Three qubits on a chain with antisymmetric exchange, and one mode with longitudinal coupling

With Pauli matrices X, Y, Z and an untruncated oscillator a, in units of a's quantum,
H = −0.5(X₁Z₂ − Z₁X₂ + X₂Z₃ − Z₂X₃) + a†a + 0.6(Z₁ − Z₃)(a + a†).
Bound the ground energy E from below, by sums of squares and by constraints on the ground state's moments.

Bounds are rounded outwards (lower ones down, upper ones up). Gaps and percentages come from the printed numbers, unless stated otherwise.

H is real and commutes with Z₁X₂Z₃ and X₁Z₂X₃(−1)^(a†a). A Ritz state with up to 16 quanta gives E ≤ −2.58030114, which is S ≈ 1.17 below the uncoupled level at −1.414. Dropping the square A†A with A = 0.6(Z₁ − Z₃) + a leaves −0.72 − 0.5(X₁Z₂ − Z₁X₂ + X₂Z₃ − Z₂X₃) + 0.72Z₁Z₃, so E ≥ −2.6467, a gap of 0.057 S.

Any other squares A†A may be dropped too, if what remains acts on the qubits alone. Letting A combine a, a† and qubit operators of the same symmetry gives −2.5841, closing 94% of that gap. Further terms in A, the best pair first, with the runners-up in brackets:
Z₁Z₃a and Z₁Z₃a†: −2.580401, 99.8% closed (in their place, the pair with Z₁X₂a would reach about −2.580489 and that with X₂Z₃a −2.580489).

Allowing every A that is linear in the oscillator is the same as minimizing ⟨H⟩ over moments of degree 2 with all ⟨A†A⟩ ≥ 0, and gives −2.5803037. An eigenstate also has ⟨[H, O]⟩ = 0, which that optimum violates. Of the most violated cases, these four gain most, with shares from unrounded bounds:
[H, Y₁X₂Y₃a] = −0.6i(X₁X₂Y₃ − Y₁X₂X₃) − i(X₁Y₃a − Y₁X₃a) − Y₁X₂Y₃a − 1.2i(X₁X₂Y₃a² + X₁X₂Y₃a†a − Y₁X₂X₃a² − Y₁X₂X₃a†a) has the mean −5.0e-4. Imposed alone, it closes 1.1% of what is left.
[H, X₁X₂X₃a] = −0.6i(X₁X₂Y₃ − Y₁X₂X₃) + i(X₁Y₂a − X₁Y₃a + Y₁X₃a − Y₂X₃a) − X₁X₂X₃a − 1.2i(X₁X₂Y₃a² + X₁X₂Y₃a†a − Y₁X₂X₃a² − Y₁X₂X₃a†a) has the mean −4.8e-4. Imposed alone, it closes 1.0% of what is left.
[H, Z₁Y₂Y₃a] = −0.6Y₂Y₃ + 0.6iZ₁Y₂X₃ + iZ₂Y₃a − Z₁Y₂Y₃a + 1.2i(Z₁Y₂X₃a² + Z₁Y₂X₃a†a) has the mean −3.0e-4. Imposed alone, it closes under 1% of what is left.
[H, Y₁Y₂Z₃a] = 0.6Y₁Y₂ − 0.6iX₁Y₂Z₃ − iY₁Z₂a − Y₁Y₂Z₃a − 1.2i(X₁Y₂Z₃a² + X₁Y₂Z₃a†a) has the mean 3.0e-4. Imposed alone, it closes under 1% of what is left.
A ground state has ⟨O†[H, O]⟩ ≥ 0 as well, since O cannot lower its energy. One case limits the fourth moment:
O = a²: ⟨1.2(Z₁a†²a − Z₃a†²a) + 2a†²a²⟩ ≤ 0.

In the table O runs over the products whose commutator fits the degree, and ⟨Oᵢ†[H, Oⱼ]⟩ is a positive matrix. A row keeps the bound from a subset of its constraints if that came out higher.
constraints | moments | lower bound | gap/S | time
degree 2: squares | 51 | −2.5803037 | 2.2e-6 | 20 ms
and [H, O] | 51 | −2.58030162 | 4.1e-7 | 20 ms
and O†[H, O] | 51 | −2.58030162* | 4.1e-7 | 80 ms
degree 4: squares alone | 125 | −2.5803037 | 2.2e-6 | 50 ms
and O†[H, O] for O = a² | 125 | −2.58030152 | 3.2e-7 | 70 ms
and [H, O] | 125 | −2.58030124 | 8.5e-8 | 0.1 s
and O†[H, O] | 125 | −2.58030124* | 8.5e-8 | 0.8 s
*Proved, but the solver was too inaccurate to tell whether these constraints give more.
Squares of degree 4 alone gain nothing, as their quartic terms cannot cancel. The solver's residuals are bounded with the ground state's ‖aᵏψ‖ ≤ 1.2ᵏ, which follows from taking those powers for O. Maximizing ⟨H⟩ under the last row's constraints gives E ≤ −2.5803009 with no trial state.

With ⟨H⟩ held below the Ritz bound, the sixth row encloses these moments of the equal mixture of ground states:
moment | first row's optimum (uncertified) | proved
⟨X₁Z₂⟩ | 0.279 | [0.2791, 0.2792]
⟨Z₁X₂⟩ | −0.957 | [−0.9566, −0.9565]
⟨X₂Z₃⟩ | 0.957 | [0.9565, 0.9566]
⟨Z₂X₃⟩ | −0.279 | [−0.2792, −0.2791]
⟨Z₁a⟩ | −1.111 | [−1.1110, −1.1109]
⟨Z₃a⟩ | 1.111 | [1.1109, 1.1110]
⟨a²⟩ | 1.333 | [1.3331, 1.3332]
⟨a†a⟩ | 1.322 | [1.3217, 1.3219]